A particle in a wavy disc with the harmonics 3 and 5

A hard wall follows (ρ cos t, ρ sin t), with ρ = 1 + 0.15 cos 3t − 0.05 cos 5t. Bound the lowest eigenvalue λ of the continuum −∇² inside.

Bounds, including those on the sums u and v, are rounded outwards (lower ones down, upper ones up). Percentages come from the printed bounds.

The area is 1.0125π, so Faber–Krahn gives λ ≥ 5.711. In polar coordinates, these two sums solve −∇²ψ = k²ψ exactly, for k = 2.4 and 2.59:

u = J₀(2.4r) + 0.01 J₁(2.4r) cos θ − 0.02 J₂(2.4r) cos 2θ + 0.94 J₃(2.4r) cos 3θ − 0.11 J₄(2.4r) cos 4θ − 3.6 J₅(2.4r) cos 5θ
v = J₀(2.59r) + 0.18 J₂(2.59r) cos 2θ + 0.77 J₃(2.59r) cos 3θ − 0.29 J₄(2.59r) cos 4θ − 2.1 J₅(2.59r) cos 5θ

Along the part of the wall that symmetry doesn't repeat, with each term rounded to three decimals and left out if that gives zero:

t | r | u on the wall | v on the wall
0° | 1.100 | −0.115 + 0.005 − 0.009 + 0.228 − 0.010 − 0.089 = 0.010 | −0.205 + 0.087 + 0.217 − 0.033 − 0.073 = −0.007
15° | 1.093 | −0.108 + 0.004 − 0.008 + 0.159 − 0.005 − 0.022 = 0.020 | −0.198 + 0.075 + 0.152 − 0.016 − 0.018 = −0.005
30° | 1.043 | −0.050 + 0.004 − 0.004 + 0.004 + 0.061 = 0.015 | −0.143 + 0.042 + 0.014 + 0.050 = −0.037
45° | 0.929 | 0.094 + 0.004 − 0.111 + 0.005 + 0.030 = 0.022 | −0.001 − 0.109 + 0.019 + 0.024 = −0.067
60° | 0.825 | 0.235 + 0.003 + 0.003 − 0.118 + 0.002 − 0.012 = 0.113 | 0.146 − 0.034 − 0.117 + 0.006 − 0.010 = −0.009
75° | 0.846 | 0.207 + 0.001 + 0.006 − 0.089 − 0.002 − 0.026 = 0.097 | 0.116 − 0.061 − 0.087 − 0.007 − 0.022 = −0.061
90° | 1.000 | 0.003 + 0.009 − 0.007 = 0.005 | −0.092 − 0.082 − 0.024 = −0.198
105° | 1.154 | −0.173 − 0.001 + 0.008 + 0.178 − 0.006 + 0.107 = 0.113 | −0.257 − 0.076 + 0.167 − 0.019 + 0.086 = −0.099
120° | 1.175 | −0.193 − 0.002 + 0.005 + 0.260 + 0.006 + 0.060 = 0.136 | −0.274 − 0.044 + 0.244 + 0.020 + 0.048 = −0.006
135° | 1.071 | −0.082 − 0.003 + 0.153 + 0.009 − 0.056 = 0.021 | −0.174 + 0.146 + 0.030 − 0.046 = −0.044
150° | 0.957 | 0.058 − 0.005 − 0.004 + 0.003 − 0.041 = 0.011 | −0.037 + 0.040 + 0.010 − 0.034 = −0.021
165° | 0.907 | 0.123 − 0.005 − 0.007 − 0.105 − 0.003 + 0.010 = 0.013 | 0.029 + 0.066 − 0.103 − 0.009 + 0.008 = −0.009
180° | 0.900 | 0.133 − 0.006 − 0.008 − 0.146 − 0.005 + 0.036 = 0.004 | 0.039 + 0.075 − 0.143 − 0.017 + 0.030 = −0.016

A fine grid with a bound on the second derivative proves u ≥ 0.0038 and v ≤ −0.0036 on the whole wall. As v(0) = 1, a nodal domain of v lies inside, so λ ≤ 2.59² = 6.7081. If u were negative somewhere inside, that nodal domain would have the level 2.4², and so by Faber–Krahn an area of at least 1.004π. For r ≤ 0.15, |Jₘ(x)| ≤ (x/2)ᵐ/m! gives u ≥ J₀(0.36) − 0.004 > 0. The remaining area 0.99π is too small. So u is positive, and by Barta λ ≥ 2.4² = 5.76. Linear programs for the coefficients, which must leave a margin for the gaps in the grid, give:

highest order | lower | upper | gap/upper | time
0 | 4.11 | 8.73 | 53% | 0.2 s
1 | 4.28 | 8.21 | 48% | 0.4 s
2 | 4.39 | 8.10 | 46% | 0.4 s
4 | 5.54 | 6.87 | 19% | 0.5 s
7 | 5.88 | 6.56 | 10% | 0.7 s
11 | 6.10 | 6.34 | 3.8% | 0.9 s
17 | 6.16 | 6.27 | 1.8% | 1.3 s

The best lower bound, 6.16, beats Faber–Krahn by 7.9%.